Raising a lower bound with many small moment matrices: one B–F σ bond and one lone pair of the molecule FB[SiH3] with its F–B bond stretched to 2.30 Å

The molecule BFH₄Si (SMILES FB[SiH3]), with its F–B bond stretched from 1.32 to 2.30 Å. We keep 4 electrons in 3 localized RHF/cc-pVDZ orbitals, and freeze the other 28. Filled in the mean field: 1 = p(F), 2 = σ(F–B). Empty: 3 = σ*(F–B).

Let a_p and b_p remove an up and a down electron from orbital p, and E_pq = a_p†a_q + b_p†b_q. Then H = Σ h_pq E_pq + ½ Σ (pq|rs) (E_pq E_rs − δ_qr E_ps) is defined by these rounded integrals, with h_pq = h_qp and (pq|rs) = (qp|rs) = (rs|pq). Any others are set to zero. That can drop small repulsion integrals, apart from their mean field, which we add to h. With that and the rounding, this H is only a model of the active space. Energies are in millihartree.
h11 = −2690, h22 = −2591, h33 = −1372, h23 = −558
(11|11) = 868, (11|22) = 694, (11|33) = 374, (22|22) = 726, (22|33) = 432, (33|33) = 487
(12|12) = 43, (13|13) = 10, (23|23) = 126
(11|23) = 202, (22|23) = 172, (33|23) = −23
(12|13) = 18

E₀ is the lowest energy of this finite-basis H for 4 electrons with total spin 0. ⟨H⟩ is linear in the moments γ_pq = ⟨E_pq⟩ and Γ(pq|rs) = ⟨E_pq E_rs⟩ − δ_qr γ_ps, the spin-free one- and two-electron reduced density matrices (RDMs). As H is real, we can take the state to be real, with γ_pq = γ_qp and Γ(pq|rs) = Γ(rs|pq) = Γ(qp|sr). Minimizing ⟨H⟩ over all values of the moments that meet a chosen set of necessary conditions is a semidefinite program, and gives a lower bound (the variational 2-RDM method, or bootstrap).

Our operators are the excitations E_pq, the triplet excitations M_pq = √6 b_p†a_q, the singlet pairs S_pq = b_q a_p + b_p a_q, the triplet pairs T_pq = √6 a_q a_p, the hole pairs S† and T†, and c_p = √2 a_p and c†. The square roots only clear fractions. Averaging a state over all directions of its spin leaves γ and Γ unchanged, so we always do so, for trial states too. Then γ and Γ determine the averages of our operators' products. Normal ordering gives
⟨M_pq†M_rs⟩ = 3δ_pr γ_qs − Γ(qp|rs) − 2Γ(qs|rp)
⟨S_pq†S_rs⟩ = Γ(pr|qs) + Γ(ps|qr)
For holes, add 2δ_pq w_rs + 2δ_rs w_pq − δ_ps w_rq − δ_rq w_ps to each Γ(pq|rs), where w = δ − γ.

The N-representability conditions that we impose are:
- Sum rules, two for the number of electrons and one for the total spin: R = Σ γ_pp − 4, R_pq = Σ_r Γ(pq|rr) − 3γ_pq and V_pq = Σ_r Γ(pr|rq) are zero.
- Box bounds: 0 ≤ γ_pp ≤ 2, 0 ≤ Γ(pp|qq) ≤ 4, and any other γ is within ±1 and Γ within ±2.
- ⟨A†A⟩ ≥ 0 for each single operator A above.
- The square O†O has ⟨O†O⟩ ≥ 0 for every real combination O of the operators in a chosen basis, so that their moment matrix ⟨A†B⟩ is positive semidefinite. It has a block for each type of operator, and the constant 1 counts as type E. Complete blocks give the P (S, T), Q (S†, T†) and G (E, M) conditions. With only two holes, Q alone would already be exact.

This H is small enough to diagonalize, so we do that first. To make a trial state, we take the main kets of the exact lowest state, and optimize and round their amplitudes. This trial state, which we don't normalize, gives an upper bound. In its kets, pq creates the singlet pair a_p†b_q† + a_q†b_p†, and pp creates a_p†b_p†.
ψ = 100|11 22⟩ − 15|11 33⟩ − 6|11 23⟩
Its energy is U ≈ −6296.899, and its correlation energy, counted from its first ket, is 18.9. The orbitals hold 2.00, 1.95 and 0.05 electrons. By the gap we mean U minus the lower bound, and by a gain or loss a rise or fall of the lower bound. We also solve with complete blocks beforehand, and use that bound and E₀ to judge our progress and decide when to stop.

We start with an empty basis. The bound is then −7680.

Small matrices are cheaper than large ones, so instead of enlarging that basis we now choose small sets of operators of one type, and require each set's own moment matrix to be positive semidefinite. Sets may overlap. A step can start a new set, extend one, or merge two, and its cost is the number of new entries below the diagonal. At each step we look for moves that would rule out the current minimizer, and shortlist them by cheap estimates that use ψ. We try each candidate by solving again, and keep the one that gains most for its cost. Those that we show or work through are picked afterwards: the best of each sort of move, and a random sample of the others. Choices are made before rounding, and ties or very near ties are broken arbitrarily. Gains, losses and computed bounds follow from the rounded gaps, so a very small gain or loss shows as zero. Moments, matrix entries, weights and other diagnostics are each rounded from unrounded values, so they can disagree in the last digits, or show as zero when small. Numbers are computed in floating point unless they are called proved. Proved bounds are rounded outwards, and the windows between them come from the printed numbers, as do percentages. By the minimizer we mean the optimal moments, taken near their analytic centre if they aren't unique.

The dual solution is a certificate: it writes ⟨H⟩ as the bound plus nonnegative terms, such as weighted squares. A term's slack is its value in ψ, so the slacks add up to the gap and show where the bound, or ψ, falls short. In a tight certificate, an operator's square can therefore have a large weight only if the operator nearly annihilates ψ. A certificate's split into squares isn't unique, so squares that we quote in different places can come from different splits.

Step 1. The gap is 1383. We try 21 candidates, and show 6.
Terms with most slack, taking at most one from each block: 390(2 − Γ(23|33)) has 773; 126(2 + Γ(23|23)) has 215.
The off-diagonal moments that lower the minimizer's energy most, relative to ψ, are Γ(11|23) = −2 (−0.20 in ψ; coefficient 404 in ⟨H⟩, counting every term with this moment), Γ(23|23) = −2 (−0.29 in ψ; coefficient 126 in ⟨H⟩), γ23 = 0 (−0.10 in ψ; coefficient −1116 in ⟨H⟩) and Γ(23|33) = 2 (0.02 in ψ; coefficient −46 in ⟨H⟩).
The minimizer has Γ(11|23) = −2 (−0.20 in ψ; coefficient 404 in ⟨H⟩), Γ(12|31) = −2 (0.10 in ψ; coefficient 36 in ⟨H⟩), γ22 = 2, γ23 = 0, γ33 = 0, Γ(11|22) = 4, Γ(11|33) = 0, Γ(12|21) = −2 and Γ(13|31) = 0. For O = M12 − M13,
⟨O†O⟩ = [3γ22 − 2Γ(11|22) − Γ(12|21)] + [3γ33 − 2Γ(11|33) − Γ(13|31)] − 2[3γ23 − 2Γ(11|23) − Γ(12|31)] = 0.00 + 0.00 − 12.00 = −12.00, against 0 in ψ.
candidate | a violated O | ⟨O†O⟩ | in ψ | cost | gain
start {M12, M13} | M12 − M13 | −12 | 0 | 1 | 192
start {M12, M21} | M12 − M21 | −12 | 0.2 | 1 | 86
start {M13, M21} | M13 − M21 | −12 | 0.2 | 1 | 72
start {M23, M32} | M23 − 0.6 M32 | −5.0 | 1.2 | 1 | 236
start {M23, M33} | M23 + M33 | −12 | <0.1 | 1 | 780
start {S22†, S33†} | S22† + 0.6 S33† | −3.4 | 0.79 | 1 | 236
We start {M23, M33}.

Step 2. The gap is 603. We try 21 candidates, and show 7.
Terms with most slack: 126(2 + Γ(23|23)) has 215; 56(2 + Γ(12|31)) has 117.
The minimizer has Γ(23|23) = −2 (−0.29 in ψ; coefficient 126 in ⟨H⟩), γ22 = 2, γ33 = 0, Γ(22|33) = 0 and Γ(23|32) = 0. For O = M23 − 0.6 M32,
⟨O†O⟩ = [3γ33 − 2Γ(22|33) − Γ(23|32)] + 0.36[3γ22 − 2Γ(22|33) − Γ(23|32)] + 3.6Γ(23|23) = 0.00 + 2.16 − 7.20 = −5.04, against 1.2 in ψ.
candidate | a violated O | ⟨O†O⟩ | in ψ | cost | gain
add M11 to {M23, M33} | M11 − M23 | −12 | 0.1 | 2 | 192
add M32 to {M23, M33} | M23 − 0.6 M32 | −5.0 | 1.2 | 2 | 236
start {E23, E32} | E23 + 0.6 E32 | −1.7 | 0.41 | 1 | 205
start {M12, M21} | M12 − M21 | −12 | 0.2 | 1 | 86
start {M23, M32} | M23 − 0.6 M32 | −5.0 | 1.2 | 1 | 229
start {S12, S13} | S13 + 0.8 S12 | −5.1 | 1.1 | 1 | 128
start {S22†, S33†} | S22† + 0.6 S33† | −3.4 | 0.79 | 1 | 229
We start {S22†, S33†}.

Step 3. The gap is 374. We try 19 candidates, and show 5.
Slack in each block or other part of the certificate, leaving out any that rounds to zero: box bounds 370, single operators 1, M 2, S† 1.
Terms with most slack: 64(2 + Γ(12|31)) has 134; 43(2 + Γ(12|12)) has 86; 36(2 + Γ(12|13)) has 72.
The minimizer has Γ(12|13) = −2 (0.00 in ψ; coefficient 36 in ⟨H⟩), γ11 = 1.96, γ33 = 0.10, Γ(11|22) = 3.81, Γ(11|33) = 0.16, Γ(12|21) = −1.90 and Γ(13|31) = −0.02. For O = M13 − M21,
⟨O†O⟩ = [3γ33 − 2Γ(11|33) − Γ(13|31)] + [3γ11 − 2Γ(11|22) − Γ(12|21)] + 6Γ(12|13) = 0.00 + 0.16 − 12.00 = −11.84, against 0.2 in ψ.
candidate | a violated O | ⟨O†O⟩ | in ψ | cost | gain
add M11 to {M23, M33} | M11 − M23 | −12 | 0.1 | 2 | 186
start {M11, M22, M23} | M23 − 0.7 M11 + 0.7 M22 | −16 | 0.2 | 3 | 186
start {M12, M13} | M12 − M13 | −12 | 0 | 1 | 192
start {M13, M21} | M13 − M21 | −12 | 0.2 | 1 | 72
start {S12†, S13†} | S12† + S13† | −7.9 | 0 | 1 | 192
We start {S12†, S13†}.

Step 4. The gap is 181.8. We try 19 candidates, and show 7.
Terms with most slack: 43(2 + Γ(12|12)) has 86; 36(2 + Γ(12|13)) has 72.
Off the diagonal, the energy is lowered most by γ23 = 0.00 (−0.10 in ψ; coefficient −1116 in ⟨H⟩), Γ(12|12) = −2 (0.00 in ψ; coefficient 43 in ⟨H⟩) and Γ(12|13) = −2 (0.00 in ψ; coefficient 36 in ⟨H⟩).
The minimizer has Γ(12|13) = −2 (0.00 in ψ; coefficient 36 in ⟨H⟩), Γ(13|13) = −2 (0.00 in ψ; coefficient 10 in ⟨H⟩), Γ(11|11) = 1.92, Γ(22|33) = 0.08, Γ(23|32) = −0.04, Γ(23|33) = 0.05 and Γ(33|33) = 0.06. For O = S11 + S23 + S33,
⟨O†O⟩ = 2Γ(11|11) + [Γ(22|33) + Γ(23|32)] + 2Γ(33|33) + 4Γ(12|13) + 4Γ(13|13) + 4Γ(23|33) = 3.84 + 0.04 + 0.12 − 8.00 − 8.00 + 0.20 = −11.80, against 4.2 in ψ.
candidate | a violated O | ⟨O†O⟩ | in ψ | cost | gain
add S11† to {S22†, S33†} | S11† + S22† | −7.9 | 0.09 | 2 | 106.0
start {E12, E21} | E12 + E21 | −3.9 | 0.05 | 1 | 83.6
start {M13, M31} | M13 − 0.6 M31 | −5.2 | 2.1 | 1 | 19.8
start {S11, S23} | S23 + 0.6 S11 | −3.4 | 1.5 | 1 | 63.7
start {S11, S23, S33} | S11 + S23 + S33 | −12 | 4.2 | 3 | 86.3
start {S11†, S22†} | S11† + S22† | −7.9 | 0.09 | 1 | 86.0
start {S11†, S33†} | S11† + 0.6 S33† | −3.5 | 1.4 | 1 | 19.9
We start {S11†, S22†}.

Step 5. The gap is 95.8. We try 18 candidates, and show 5.
Slack by part: box bounds 92, single operators 1, M 2, S† 1.
candidate | a violated O | ⟨O†O⟩ | in ψ | cost | gain
merge {S22†, S33†} and {S11†, S22†} | S11† + 0.6 S33† | −3.5 | 1.4 | 1 | 20.0
add S23† to {S11†, S22†} | S11† + S23† | −8.0 | 0.01 | 2 | 75.8
start {E12, E13, E31} | E12 + E13 + E31 | −6.0 | 1.9 | 3 | 78.0
start {S11, S23, S33} | S11 + S23 + S33 | −12 | 4.2 | 3 | 86.1
start {S11†, S23†} | S11† + S23† | −8.0 | 0.01 | 1 | 72.0
We start {S11†, S23†}.

Step 6. The gap is 23.84. We try 18 candidates, and show 5.
Slack by part: box bounds 20.0, M 1.6, S† 2.2.
The minimizer has Γ(13|13) = −2 (0.00 in ψ; coefficient 10 in ⟨H⟩), γ11 = 1.96, γ33 = 0.10, Γ(11|11) = 1.92 and Γ(33|33) = 0.06. For O = S11† + 0.6 S33†,
⟨O†O⟩ = [4 − 4γ11 + 2Γ(11|11)] + 0.36[4 − 4γ33 + 2Γ(33|33)] + 2.4Γ(13|13) = 0.00 + 1.34 − 4.80 = −3.46, against 1.4 in ψ.
candidate | a violated O | ⟨O†O⟩ | in ψ | cost | gain
merge {S22†, S33†} and {S11†, S22†} | S11† + 0.6 S33† | −3.5 | 1.4 | 1 | 20.04
add S11† to {S22†, S33†} | S11† + 0.6 S33† | −3.5 | 1.4 | 2 | 20.04
add S22† to {S11†, S23†} | S23† + 0.5 S22† | −0.061 | 0.0009 | 2 | 3.81
start {M13, M31} | M13 − 0.6 M31 | −5.2 | 2.1 | 1 | 19.72
start {S11†, S33†} | S11† + 0.6 S33† | −3.5 | 1.4 | 1 | 19.77
We merge {S22†, S33†} and {S11†, S22†}.

Step 7. The gap is 3.80. We try 16 candidates, and show 8.
Terms with most slack: the square of M33 + 0.79 M23 with weight 82 has 1.6; the square of S23† + 0.08 S11† with weight 110 has 1.5; the square of S22† + 0.18 S33† + 0.17 S11† with weight 174 has 0.6.
candidate | a violated O | ⟨O†O⟩ | in ψ | cost | gain
merge {S11†, S23†} and {S11†, S22†, S33†} | S22† + S23† + 0.1 S33† | −0.14 | <0.001 | 2 | 3.76
add M11 to {M23, M33} | M33 + 0.7 M11 + 0.6 M23 | −0.091 | 0.0052 | 2 | 3.76
add S23† to {S11†, S22†, S33†} | S23† + 0.5 S22† | −0.061 | 0.0009 | 3 | 3.76
start {M22, M23} | M22 − 0.5 M23 | −0.091 | 0.0013 | 1 | 3.76
start {S23, S33} | S23 − 0.7 S33 | −0.036 | 0.0079 | 1 | 3.72
start {S22†, S23†} | S23† + 0.5 S22† | −0.061 | 0.0009 | 1 | 3.76
start {S22†, S23†, S33†} | S22† + S23† + 0.1 S33† | −0.14 | <0.001 | 3 | 3.76
start {S23†, S33†} | S23† − 0.02 S33† | −0.0019 | 0.0062 | 1 | 0.00
We start {M22, M23}.

We stop here, because the gap meets our target of 0.302. We did try 7 more candidates, which would have gained up to 0.000, but we leave them out. We end with 5 sets and 7 entries, for which the bound is −6296.939 and the gap is 0.040:
set | loss if removed
M23, M33 | 0.000
M22, M23 | 3.76
S12†, S13† | 10.82
S11†, S23† | 72.0
S11†, S22†, S33† | 339
Merging all the sets of each type would take 18 entries and leave a gap of 0.040.

Completing every block, which gives all of P, Q and G, would leave a gap of 0.040. Adding the T1 and T2 conditions as well, ⟨O†O + OO†⟩ ≥ 0 for every cubic O, would leave 0.040.

For a proof in whole numbers, we take the conditions that we chose, and leave out operators or split blocks wherever that loses little. We then search for whole numbers near their sum-of-squares certificate for 20⟨H⟩, by lattice reduction and simulated annealing. Each Gram matrix Z below is given by its lower triangle. It is positive semidefinite, since in Gaussian elimination every pivot is positive, and so Σ Z_AB ⟨A†B⟩ ≥ 0.

M22: 3072
M23: −1300 556
Pivots: 3072, 5.9

S12†: 4109
S13†: 2430 2291
Pivots: 4109, 854

S11†: 2438
S23†: 180 22
Pivots: 2438, 8.7

S22†: 4186
S11†: 215 2693
S33†: 630 50 95
Pivots: 4186, 2682, 0.07

Sum rules: −18693 R + 2615 R11 + 7156 R22 + 3220 R23 + 2574 R33 − 4197 V11 + 948 V22 − 4140 V23 + 2106 V33
Subtract the averages of all these from 20⟨H⟩. For example, these coefficients of 20⟨H⟩ split as follows:
γ23: −22320 = −7800 (M) − 4860 (S†) − 9660 (sum rules)
Γ(11|23): 8080 = 4860 (S†) + 3220 (sum rules)
Γ(12|21): 860 = 4109 (S†) − 3249 (sum rules)
Γ(12|31): 720 = 4860 (S†) − 4140 (sum rules)
Γ(22|23): 6880 = 7800 (M) − 920 (sum rules)
Γ(23|23): 2520 = 2520 (S†)
Γ(23|32): 2520 = −556 (M) + 22 (S†) + 3054 (sum rules)
Γ(23|33): −920 = −920 (sum rules)
The remainder is −125264 − 338γ11, which by the box bounds is at least −125940.
So E₀ ≥ −125940/20. The computed bound was −6296.939, so this shorter proof gives up 0.061.

With the trial state, we have proved −6297.000 ≤ E₀ ≤ −6296.899, a window of 0.101, or 0.53% of ψ's correlation energy. Our earlier diagonalization gave E₀ ≈ −6296.940, so the lower bound is off by 0.060 and the upper by 0.041.